Moment hierarchy for the spin-1 Heisenberg model on a partly bond-decorated Shastry–Sutherland lattice, J = (1, 0.8)

Spins 1 sit on the infinite Shastry–Sutherland lattice with an extra site on each bond of one kind. Its 2D cell has six sites (A1 to A4, B1, B2), and A2(0,1) is A2 shifted by (0,1) cells. Each cell's twelve bonds form two symmetry classes:
class 1, J₁ = 1: A1–A2, A1–A2(0,1), A1–A3, A1–A3(−1,0), A2–A4, A2–A4(−1,0), A3–A4, A3–A4(0,1) (original bonds, making a connected net)
class 2, J₂ = 0.8: A1–B1, A2–B2, A3–B2, A4–B1(1,−1) (making three-site paths)
H = Σ J Sᵢ·Sⱼ counts each bond once, with ħ = 1. Bound the ground-state energy per site, e.

Bounds and proved ranges are rounded outwards (lower ends down, upper ends up). Gaps and percentages come from the printed numbers.

Let c₁, c₂ be the means of ⟨S·S⟩ over each class. Then e = (4/3)c₁ + (8/15)c₂. Squares give a first bound. Their four-spin terms cancel by S×S = iS, and an unbonded pair is given its extreme S·S.
Let S be A1's spin, and L₁ the sum over A2, A2(0,1), A3, A3(−1,0) and L₂ the spin of B1. For U = −4.1 S − 0.6 L₁ − L₂ + iS×(0.6 L₁ + L₂) and V = 4.1 + S·(0.6 L₁ + L₂),
  0 ≤ U†·U + V² = 50.43 + 13.68 S·L₁ + 21.6 S·L₂ + 1.08 L₁² + 3.6 L₁·L₂ + 3L₂².
On average S·L₁ = 4c₁, S·L₂ = c₂, L₁² ≤ 20, L₁·L₂ ≤ 4 and L₂² = 2, so 54.72 c₁ + 21.6 c₂ ≥ −92.43.
Multiplying by 0.02437 gives e ≥ −2.25252 + R, with the remainder R = −0.0002 c₁ + 0.00695 c₂ (rounded away from zero). Since c₁ ≤ 1 and c₂ ≥ −2, R ≥ −0.0141. So e ≥ −2.2667.

Any state bounds e from above. These repeat a unit along the given cell vectors, perhaps with commuting or disjoint gates on top, so that interval arithmetic can evaluate them on the infinite lattice.
optimized unit | repeated by | e ≤
six unentangled spins | (1,0) (0,1) | −1.8666
six spins with 12 commuting gates exp(−iθSᶻSᶻ), one a bond, in local axes | (1,0) (0,1) | −2.0838
one 10-site, one 7-site and one 1-site cluster | (1,1) (1,−2) | −2.0156
one 10-site, one 7-site and one 1-site cluster joined by six 3-site gates | (1,0) (0,3) | −2.0882

The matrix ⟨P†Q⟩ over any list of operators is positive semidefinite in every state. A ground state averaged over symmetries keeps its energy, so entries can be equated under translations and 8 point operations, and many vanish or coincide by spin symmetries and time reversal. Optimizing over the remaining entries, or moments, is a semidefinite program, whose dual certificate is verified in interval arithmetic. Lists are centred on A1 and B1, with 1 included, and reach is the sum of an operator's sites' distances from the centre, in bonds. For example, with A1, A2, B1 as sites 0 to 2, the matrix's real part, summed over components, includes
P \ Q | S₀ | S₁ | S₂ | iS₀×S₁ | iS₀×S₂
S₀ | 2 | c₁ | c₂ | −c₁ | −c₂
S₁ | c₁ | 2 | ⟨S₁·S₂⟩ | c₁ | 0
S₂ | c₂ | ⟨S₁·S₂⟩ | 2 | 0 | c₂
iS₀×S₁ | −c₁ | c₁ | 0 | 4 − c₁ − ⟨(S₀·S₁)²⟩ | 2⟨S₁·S₂⟩ − Re⟨(S₀·S₁)(S₀·S₂)⟩
iS₀×S₂ | −c₂ | 0 | c₂ | 2⟨S₁·S₂⟩ − Re⟨(S₀·S₁)(S₀·S₂)⟩ | 4 − c₂ − ⟨(S₀·S₂)²⟩

rung | operators added (how many at each centre) | moments | e ≥ | relative gap to −2.0882 | uncertified c₁, c₂ | seconds
1 | Sᵢ to reach 1 (6+3) | 8 | −3.7334 | 79% | −2.00, −2.00 | <0.1
2 | Sᵢ to reach 3 (34+23) | 58 | −3.7334 | 79% | −2.00, −2.00 | <0.1
3 | Sᵢ·Sⱼ on bonds to reach 3 (22+10) | 114 | −3.7334 | 79% | −2.00, −2.00 | <0.1
4 | Sᵢ×Sⱼ on bonds to reach 5 (51+32) | 381 | −2.2179 | 6.2% | −1.16, −1.27 | 0.2
5 | rank-2 SᵢSⱼ on bonds to reach 3 (22+10) | 381 | −2.2168 | 6.2% | −1.16, −1.27 | 0.2
6 | products of spins two steps apart to reach 2 (63+21) | 1101 | −2.1652 | 3.7% | −1.12, −1.25 | 1
7 | three-spin products to reach 2 (40+4) | 1268 | −2.1618 | 3.5% | −1.12, −1.25 | 2
8 | Sᵢ to reach 5 (86+69); Sᵢ·Sⱼ on bonds to reach 7 (92+68); Sᵢ×Sⱼ on bonds to reach 7 (92+68); rank-2 SᵢSⱼ on bonds to reach 7 (92+68); three-spin products to reach 3 (108+36) | 4375 | −2.1498 | 2.9% | −1.12, −1.24 | 39
Rank 2 is the symmetric traceless part of the tensor product, and pairs two steps apart get all three products. Three-spin products live on connected triples, as Sᵢ(Sⱼ·Sₖ) and Sᵢ·(Sⱼ×Sₖ). The levels of a two-arm star require c₁ + c₂ ≥ −3, but rungs 1, 2 and 3 have −4.00, −4.00 and −4.00. Rung 4 has −2.43.

Starting from rung 7's −2.1618, each group of operators is either dropped or extended by one shell, and the extensions' gains were used to choose rung 8:
operators | e ≥ if dropped | next reach (how many) | moments | e ≥ if extended
Sᵢ | −2.2357 | 4 (57+43) | 1674 | −2.1581
Sᵢ·Sⱼ on bonds | −2.1729 | 5 (51+32) | 1497 | −2.1616
Sᵢ×Sⱼ on bonds | −2.2196 | 7 (92+68) | 1881 | −2.1572
rank-2 SᵢSⱼ on bonds | −2.1618 | 5 (51+32) | 1497 | −2.1618
products of spins two steps apart | −2.1741 | 4 (222+114) | 2743 | −2.1580
three-spin products | −2.1652 | 3 (108+36) | 2169 | −2.1579
Dropping Sᵢ costs most, 0.0739 or 100% of that rung's gap. Of the extensions that were run, that of Sᵢ×Sⱼ on bonds gains most, 0.0046 or 6.3% of that rung's gap.

Rung 8 raises the −2.2667 worked out above to −2.1498, with a separate certificate that isn't printed. So −2.1498 ≤ e ≤ −2.0882, which is 0.2216 to 0.2832 below the unentangled state's −1.8666. Quantum Monte Carlo on 864 sites at temperature 1/20 gives an uncertified −2.1289 ± 0.0004, 34% of the way from the lower bound to the upper. Minimizing and maximizing a mean under rung 7 and e ≤ −2.0882 bounds it too.
symmetry-averaged mean | rung 8, uncertified | best trial state | proved range
c₁ | −1.117 | −1.085 | −1.178 to −0.994
c₂ | −1.238 | −1.203 | −1.428 to −0.970
S·S on A1–B2 (2 steps) | 0.954 | not run | 0.736 to 0.998
S·S on A1–A4(−1,1) (2 steps) | 0.938 | not run | ≥ 0.716
S·S on A1–B1(1,0) (3 steps) | −0.908 | not run | −1.163 to −0.537
S·S on A1–A2(−1,0) (3 steps) | −0.845 | not run | −1.081 to −0.492
S·S on A1–B2(−1,1) (4 steps) | 0.877 | not run | not run

At other values of J₂, rung 7 and a state with commuting gates, its repeating unit and angles chosen afresh for each row, give these bounds, beside the rung's uncertified means:
J₂ | e ≥ | e ≤ | relative gap | c₁ | c₂ | S·S on A1–B2
0.2 | −1.7006 | −1.6404 | 3.7% | −1.17 | −1.01 | 0.93
0.4 | −1.8435 | −1.7810 | 3.5% | −1.16 | −1.12 | 0.96
0.6 | −1.9984 | −1.9294 | 3.6% | −1.14 | −1.20 | 0.97
1 | −2.3313 | −2.2428 | 3.9% | −1.10 | −1.29 | 0.95
1.2 | −2.5057 | −2.4055 | 4.2% | −1.09 | −1.32 | 0.93
1.6 | −2.8651 | −2.7393 | 4.6% | −1.05 | −1.37 | 0.89